A two-dimensional donor in a disc with a harmonic potential and a Robin wall: local-energy bounds

In effective atomic units, H = −½∇² − 1/r + 0.0002r² acts in the 2D continuum region r < 12, with ∂ψ/∂r = −0.25ψ at r = 12. States go as e^(imφ). Bound E, the lowest level with m = −2, from both sides. Levels are counted within that sector.

Bounds are rounded outwards (lower ones down, upper ones up). Gaps come from the printed numbers.

Put r = 12x and write the radial function as r² f(x). On 0 < x < 1,
  Hf = [−625x f″ − 3125f′ − (15000 − 5184x³)f]/(180000x).
The boundary condition is f′(1) = −5f(1). If f > 0 inside, E lies between the extremes of the local energy e = Hf/f (Barta). For e to stay finite, f needs f′(0) = −(24/5)f(0) (the cusp).

For f = a₀ + a₁x + a₂x² that means 24a₀ + 5a₁ = 0 and 5a₀ + 6a₁ + 7a₂ = 0, so f = 5 − 24x + 17x². It has a zero between 0 and 1/2, since f(1/2) = −11/4, and gives no bound.

Degree 6 allows:
  f = 145 − 696x + 1567x² − 2062x³ + 1623x⁴ − 707x⁵ + 131x⁶,
  f′ = −696 + 3134x − 6186x² + 6492x³ − 3535x⁴ + 786x⁵,
  f″ = 3134 − 12372x + 19476x² − 14140x³ + 3930x⁴,
  180000x·Hf = −1312500x + 3558750x² − 778320x³ − 8068689x⁴ + 13815828x⁵ − 12654408x⁶ + 8413632x⁷ − 3665088x⁸ + 679104x⁹,
  e = (−437500 + 1186250x − 259440x² − 2689563x³ + 4605276x⁴ − 4218136x⁵ + 2804544x⁶ − 1221696x⁷ + 226368x⁸)/(8700000 − 41760000x + 94020000x² − 123720000x³ + 97380000x⁴ − 42420000x⁵ + 7860000x⁶).
Expand both polynomials in x^j(1 − x)^(8 − j):
j | numerator | denominator | ratio
0 | −437500 | 8700000 | −0.0503
1 | −2313750 | 27840000 | −0.0831
2 | −4205690 | 45300000 | −0.0928
3 | −3834953 | 50640000 | −0.0757
4 | −1840389 | 36480000 | −0.0504
5 | −862712 | 15900000 | −0.0543
6 | −344188 | 4620000 | −0.0745
7 | −46617 | 780000 | −0.0598
8 | −3897 | 60000 | −0.0650
The denominators are positive, so f has no other zero and e is a weighted mean of the ratios. Rows 2 and 0, rounded outwards, prove −0.0929 ≤ E ≤ −0.0502. Subdivision sharpens that to −0.0764 ≤ E ≤ −0.0502, with e least near x = 0.38.

Degree 8 does better:
  f = 170 − 816x + 1908x² − 2886x³ + 3103x⁴ − 2396x⁵ + 1264x⁶ − 405x⁷ + 59x⁸,
  f′ = −816 + 3816x − 8658x² + 12412x³ − 11980x⁴ + 7584x⁵ − 2835x⁶ + 472x⁷,
  f″ = 3816 − 17316x + 37236x² − 47920x³ + 37920x⁴ − 17010x⁵ + 3304x⁶,
  180000x·Hf = −2070000x + 9258750x² − 17888720x³ + 16612356x⁴ − 1568928x⁵ − 14430399x⁶ + 18620952x⁷ − 13305864x⁸ + 6552576x⁹ − 2099520x¹⁰ + 305856x¹¹,
  e = (−2070000 + 9258750x − 17888720x² + 16612356x³ − 1568928x⁴ − 14430399x⁵ + 18620952x⁶ − 13305864x⁷ + 6552576x⁸ − 2099520x⁹ + 305856x¹⁰)/(30600000 − 146880000x + 343440000x² − 519480000x³ + 558540000x⁴ − 431280000x⁵ + 227520000x⁶ − 72900000x⁷ + 10620000x⁸).
Expand both polynomials in x^j(1 − x)^(10 − j):
j | numerator | denominator | ratio
0 | −2070000 | 30600000 | −0.06765
1 | −11441250 | 159120000 | −0.07190
2 | −27709970 | 398520000 | −0.06953
3 | −41582404 | 612360000 | −0.06791
4 | −43131596 | 626580000 | −0.06884
5 | −31790311 | 447840000 | −0.07099
6 | −15940403 | 227340000 | −0.07012
7 | −5505466 | 80100000 | −0.06873
8 | −1336898 | 18900000 | −0.07074
9 | −188233 | 2700000 | −0.06972
10 | −12941 | 180000 | −0.07189
Rows 1 and 0, rounded outwards, prove −0.07191 ≤ E ≤ −0.06764.

The next level in the sector is Δ ≈ 0.0889 higher. Polynomials fitted to flatten e about a numerical solution's energy, checked exactly, give:
degree | lower | upper | gap/Δ | seconds
4 | −0.16 | 0.02 | 2.0 | 0.008
6 | −0.076 | −0.062 | 0.16 | 0.009
8 | −0.06987 | −0.06943 | 0.0049 | 0.01
10 | −0.0696588 | −0.0696489 | 1.1e-4 | 0.02
13 | −0.069653901 | −0.069653878 | 2.6e-7 | 0.02

At E ≈ −0.06965 the eigenfunction's series begins 1 − 4.8x + 11.3x² − 17.5x³ + 20.4x⁴ − 19.6x⁵, and f/170 begins 1 − 4.8x + 11.2x² − 17.0x³ + 18.3x⁴ − 14.1x⁵. The printed f of degree 8 has ⟨r⟩ ≈ 6.508, against 6.521 for the eigenfunction (both uncertified). Its bounds are 0.048 Δ apart, while its mean energy is only 1.0e-5 Δ above E (from unrounded values).

Local-energy bounds on the lowest level at four values of m:
m | lower | upper
0 | −1.999926 | −1.999925
1 | −0.220026 | −0.220025
2 | −0.069654 | −0.069653
3 | −0.008686 | −0.008685
So E lies above the lowest levels of m = 0 and 1, and below every level of m = 3.